Is there a bond in the 4dδ state of FH⁹⁺?

An electron in ℝ³ has H = −½Δ − 9/r_A − 1/r_B in atomic units, with A and B fixed R apart. In ξ = (r_A+r_B)/R and η = (r_B−r_A)/R, the level that becomes 4d in the united atom, 4dδ, has axial angular momentum m = 2, one node in ξ and no node in η. With its energy E(R), does W = E + 9/R have a well, or dip under its limit at infinite R?

Bounds are rounded outwards (lower ones down, upper ones up), with distances after "good to" rounded up. The percentage and the limit on t come from the printed numbers, and are rounded down.

At large R, 4dδ becomes A's n = 4 parabolic state with n₁ = 1, n₂ = 0, at −81/32. There W ≈ −81/32 + 8/R + 2/(3R²) + 8/(9R³) (uncertified), which repels at long range through the charges 1 and 8 of the fragments.

With E = −2p²/R², 2r_Ar_B(H−E) is the sum of X = −∂(ξ²−1)∂ + 4/(ξ²−1) + p²(ξ²−1) − 10Rξ on ξ > 1 and Y = −∂(1−η²)∂ + 4/(1−η²) + p²(1−η²) − 8Rη on |η| < 1. X's second eigenvalue α and Y's lowest β grow with p and cancel at the level, so 4dδ lies above a trial energy exactly when α + β > 0 there. On Laguerre and Legendre series, X and Y are diagonal plus a sum of squares. Dropping the squares beyond a cut gives exact floors under α and β, and zeroing the coefficients beyond it gives ceilings. At R = 33.8, cuts at N Laguerre and L Legendre terms give:
N | L | W ≥ | W ≤ | above −81/32?
3 | 12 | −3.639 | −2.069 | undecided
3 | 14 | −3.042 | −2.194 | undecided
3 | 16 | −2.571 | −2.258 | undecided
3 | 18 | −2.356 | −2.283 | yes
3 | 20 | −2.305 | −2.291 | yes
3 | 23 | −2.295 | −2.293 | yes

By the virial theorem the product RE falls as R grows, with slope −⟨−½Δ⟩. So a floor under E at R keeps W ≥ −81/32 inwards as far as (RE + 9)/(−81/32). From R = 40:
E(40) ≥ −2.56, so RW ≥ 40×(−2.56) + 9 = −93.4, good to 36.9.
E(36.9) ≥ −2.56, so RW ≥ 36.9×(−2.56) + 9 = −85.464, good to 33.8.
E(33.8) ≥ −2.57, so RW ≥ 33.8×(−2.57) + 9 = −77.866, good to 30.8.
E(30.8) ≥ −2.57, so RW ≥ 30.8×(−2.57) + 9 = −70.156, good to 27.8.
E(27.8) ≥ −2.57, so RW ≥ 27.8×(−2.57) + 9 = −62.446, good to 24.7.
E(24.7) ≥ −2.58, so RW ≥ 24.7×(−2.58) + 9 = −54.726, good to 21.7.
E(21.7) ≥ −2.58, so RW ≥ 21.7×(−2.58) + 9 = −46.986, good to 18.6.
E(18.6) ≥ −2.59, so RW ≥ 18.6×(−2.59) + 9 = −39.174, good to 15.5.
E(15.5) ≥ −2.6, so RW ≥ 15.5×(−2.6) + 9 = −31.3, good to 12.4.
E(12.4) ≥ −2.61, so RW ≥ 12.4×(−2.61) + 9 = −23.364, good to 9.3.
E(9.3) ≥ −2.64, so RW ≥ 9.3×(−2.64) + 9 = −15.552, good to 6.2.
E(6.2) ≥ −2.68, so RW ≥ 6.2×(−2.68) + 9 = −7.616, good to 3.1.
E(3.1) ≥ −2.78, so RW ≥ 3.1×(−2.78) + 9 = 0.382, which isn't negative.
These 13 steps (0.2 s) prove W ≥ −81/32 for all R ≤ 40. They exclude neither a well above −81/32 nor one beyond 40. The 8/R alone would allow steps of 8/(81/32) ≈ 3.16; the first is 3.1, and the shortest but the last 3.

At R = 33.8, E ≤ −2.5602 lies at least 0.0289 under −81/32, which is at least 10.8% of the repulsion 9/33.8. Multiplying both charges by t and dividing R by t multiplies E by t² and the repulsion by t³, so 4dδ would dip under its limit for t < 0.108.